Frustrating spins 5/2 on a 6-site fragment of the face-centred cubic lattice

All 6 sites have spin s = 5/2. H = Σ J Sᵢ·Sⱼ over 9 bonds:
J = 1 on 1–6, 2–6, 3–5, 3–6, 4–6
J = x on 1–2, 1–3, 2–4, 3–4
As x rises from 0, bound the first point x* at which the ground state's total spin changes.

Bounds are rounded outwards (lower ones down, upper ones up), and the intercepts and slopes of the states' lines are rounded up. Percentages come from the printed bounds.

Write H = A + xB. For x ≤ 0, Lieb–Mattis applies to the sublattices {1,2,3,4} and {5,6}, of spins 4×5/2 = 10 and 2×5/2 = 5, so S = 5. Let E be the lowest energy with S = 5, and F that of the other 15 sectors. Certified diagonalization (0.8 s) gives, at x = 0:
S | multiplets | energy ≥ | slope ⟨B⟩ ≤
1 | 315 | −25.191 | −1.735
2 | 475 | −27.638 | 2.836
3 | 575 | −30.098 | 8.757
4 | 609 | −32.567 | 15.881
5 | 581 | −35.041 | 24.133
6 | 505 | −33.724 | 23.318
7 | 405 | −31.920 | 22.805
8 | 300 | −29.435 | 22.894
The 8 sectors left out have energy ≥ −26.073.

Split B into solvable pieces, with S(…) summing spins:
  S(1,4)·S(2,3) ≥ −5×(5 + 1) = −30
So B ≥ −30. By Weyl, F ≥ −33.724 − 30x while E's state at x = 0 gives E ≤ −35.04 + 24.133x, so x* ≥ 1.316/54.133 ≥ 0.0243.

E and F are concave, so they lie above their chords and below their states' lines ⟨A⟩ + x⟨B⟩. The spin holds while one of E's lines is under F's chords, and has changed once one of F's lines is under E's chords. A coarse scan first finds the spin changed at x = 0.5, so start there.
x = 0.5: E ≥ −27.442 with line −25.676 − 3.531x, and F ≥ −29.804 (S = 2) with line −22.23 − 15.145x.
  −35.04 + 24.133x minus F's chord is −1.316 at 0 and 6.8305 at 0.5, so x* ≥ 0.5×1.316/8.1465 ≥ 0.080.
  −22.23 − 15.145x minus E's chord is 12.811 at 0 and −2.3605 at 0.5, so x* ≤ 0.5×12.811/15.1715 ≤ 0.43.
x = 0.3: E ≥ −28.258 with line −33.212 + 16.519x, and F ≥ −28.496 (S = 4) with line −30.993 + 8.327x.
  −35.04 + 24.133x minus F's chord is −1.316 at 0 and 0.6959 at 0.3, so x* ≥ 0.3×1.316/2.0119 ≥ 0.196.
  −30.993 + 8.327x minus E's chord is 4.048 at 0 and −0.2369 at 0.3, so x* ≤ 0.3×4.048/4.2849 ≤ 0.284.
x = 0.25: E ≥ −29.218 with line −34.487 + 21.08x, and F ≥ −29.003 (S = 4) with line −31.892 + 11.562x.
  [0, 0.25] is safe: at worst, at 0.25, −29.217 < −29.003.
  −34.487 + 21.08x minus F's chord is −0.214 at 0.25 and 0.333 at 0.3, so x* ≥ 0.25 + 0.05×0.214/0.547 ≥ 0.2695.
  −30.993 + 8.327x minus E's chord is 0.30675 at 0.25 and −0.2369 at 0.3, so x* ≤ 0.25 + 0.05×0.30675/0.54365 ≤ 0.2783.
x = 0.28: E ≥ −28.6136 with line −33.9186 + 18.947x, and F ≥ −28.6783 (S = 4) with line −31.4505 + 9.9012x.
  −33.9186 + 18.947x minus F's chord is −0.17885 at 0.25 and 0.06486 at 0.28, so x* ≥ 0.25 + 0.03×0.17885/0.24371 ≥ 0.2720.
  −31.4505 + 9.9012x minus E's chord is 0.2428 at 0.25 and −0.064564 at 0.28, so x* ≤ 0.25 + 0.03×0.2428/0.307364 ≤ 0.2737.
x = 0.273: E ≥ −28.7485 with line −34.0944 + 19.5825x, and F ≥ −28.7492 (S = 4) with line −31.5764 + 10.3564x.
  −34.0944 + 19.5825x minus F's chord is −0.195775 at 0.25 and 0.0008225 at 0.273, so x* ≥ 0.25 + 0.023×0.195775/0.1965975 ≥ 0.2729.
  −31.5764 + 10.3564x minus E's chord is 0.2307 at 0.25 and −0.0006028 at 0.273, so x* ≤ 0.25 + 0.023×0.2307/0.2313028 ≤ 0.2730.

So 0.2729 ≤ x* ≤ 0.2730. The width is 0.037% of the lower end, and Weyl's bound reached 8.9% of that end. To first order in x, S = 4 would cross at (−32.567 + 35.041)/(24.133 − 15.881) ≈ 0.300. Classical spins start to cant near 0.250. Further diagonalization finds a ground state with S = 4 at x = 0.274; S = 2 at x = 0.5, 1 and 1.5; S = 3 at x = 2, 3 and 5; S = 2 at x = 10.